Enclosing the natural occupation numbers of oxalyl chloride

Oxalyl chloride, C₂Cl₂O₂, has the SMILES ClC(=O)C(Cl)=O, whose order numbers its heavy atoms. It is held planar, with these (y, z) in Å and their images under (y, z) → (−y, −z): Cl1 (0.65, 2.05), C2 (−0.40, 0.66), O3 (−1.59, 0.71). Ĥ is the Coulomb Hamiltonian of 10 electrons (52 more are frozen) in 9 orbitals: 12bu² 3bg² 3au² 12ag² 13ag² of Hartree–Fock (RHF) in cc-pVDZ, and the span of their 4 most occupied MP2 natural virtuals. Its rounded integrals define a finite-basis problem, not the continuum one. Energies are in mEh, with totals counted from E(RHF) = −1144.464 Eh. The Fock levels are 12bu −513, 3bg −501, 3au −490, 12ag −489, 13ag −469, 4au 225, 13bu 384, 4bg 560 and 14ag 632. Percentages are uncertified weights of vectors in excitations i → a of the RHF determinant (only the largest are listed).

ψ is the lowest of 1368 ¹Ag states (in C₂h), and n₁ ≥ … ≥ n₉ are the eigenvalues of its spin-summed one-electron density matrix. Given sharp floors L under its energy and β under the next level, bound them from the energies E and occupations of trial states φ: the normalized Møller–Plesset wavefunctions through a given order. Bounds are rounded outwards. Widths are taken from the printed bounds; other table entries, intermediate steps and diagnostics use unrounded values.

As an exception, sums of occupations come from their rounded bounds. The margin (±) from Weyl's inequality is rounded up.

The second ¹Ag level (94% 3au → 4au), rounded down, is β = 492. A verified Cholesky factorization of Ĥ − β plus a rank-one term proves that only ψ lies below it (this step needs the whole matrix, and is not timed below). A converged Temple bound gives L ≈ −23.5882. By Eckart, the angle between φ and ψ has sin²θ ≤ (E − L)/(β − L). Half of any orbital's occupation is a probability, sin²α, and no measurement separates two states by more than their angle, so α moves by at most θ. By min–max this holds for each n_k.

Order 2 lies 0.21357 above L, so θ ≤ arcsin √(0.21357/515.588) ≈ 0.02036. Its n₆ = 0.00981 has α = 0.0701, so ψ's lies between 2 sin²(0.0701 − θ) and 2 sin²(0.0701 + θ), in [0.004, 0.017]. Its n₅ = 1.99212 has α = 1.5080, so ψ's lies between 2 sin²(1.5080 − θ) and 2 sin²(1.5080 + θ), in [1.986, 1.997]. Weyl's inequality with the trace distance gives only n₆ = 0.0098 ± 0.0408, which does not even prove it positive. The last column divides by the uncertified true n₆ = 0.0116.
φ | dimension | ms to find φ | E − L | θ ≤ | true θ (uncertified) | n₅ of φ | of ψ | n₆ of φ | of ψ | width/n₆
RHF | 1 | <0.1 | 23.6 | 0.216 | 0.13 | 2 | [1.908, 2] | 0 | [0, 0.092] | 7.9
order 1 | 66 | 2 | 1.92 | 0.0611 | 0.041 | 1.9949 | [1.975, 2] | 0.0063 | [0, 0.028] | 2.4
order 2 | 717 | 3 | 0.214 | 0.0204 | 0.014 | 1.9921 | [1.986, 1.997] | 0.0098 | [0.004, 0.017] | 1.1
order 3 | 1322 | 4 | 0.0259 | 0.00709 | 0.0049 | 1.9912 | [1.9892, 1.9931] | 0.0110 | [0.0090, 0.0133] | 0.37
order 4 | 1368 | 5 | 0.00319 | 0.00249 | 0.0017 | 1.9910 | [1.9903, 1.9917] | 0.0114 | [0.0106, 0.0122] | 0.14
order 6 | 1368 | 7 | 4.71×10⁻⁵ | 0.000303 | 0.00019 | 1.9909 | [1.99079, 1.99096] | 0.0116 | [0.01148, 0.01168] | 0.017

With order 6's θ ≤ 0.000303:
occupation | φ's natural orbital | in φ | α | in ψ
n₁ | 100% 12ag | 1.99448 | 1.51823 | [1.99441, 1.99455]
n₂ | 100% 12bu | 1.99443 | 1.51801 | [1.99436, 1.99450]
n₃ | 100% 13ag | 1.99388 | 1.51545 | [1.99381, 1.99395]
n₄ | 100% 3au | 1.99142 | 1.50526 | [1.99134, 1.99151]
n₅ | 100% 3bg | 1.99087 | 1.50320 | [1.99079, 1.99096]
n₆ | 100% 4au | 0.01158 | 0.07617 | [0.01148, 0.01168]
n₇ | 100% 13bu | 0.00926 | 0.06809 | [0.00917, 0.00935]
n₈ | 100% 14ag | 0.00732 | 0.06055 | [0.00724, 0.00740]
n₉ | 100% 4bg | 0.00675 | 0.05813 | [0.00667, 0.00682]

The weak occupations, from n₆ on, add up to [0.03456, 0.03525], while 10 less the others gives [0.03453, 0.03529]. Provably none lies between 0.02 and 1.98, a common rule for choosing active orbitals. Lowering L by 0.1 would widen n₆ to [0.0077, 0.0162], by 1 to [0.002, 0.029] and by 10 to [0, 0.091].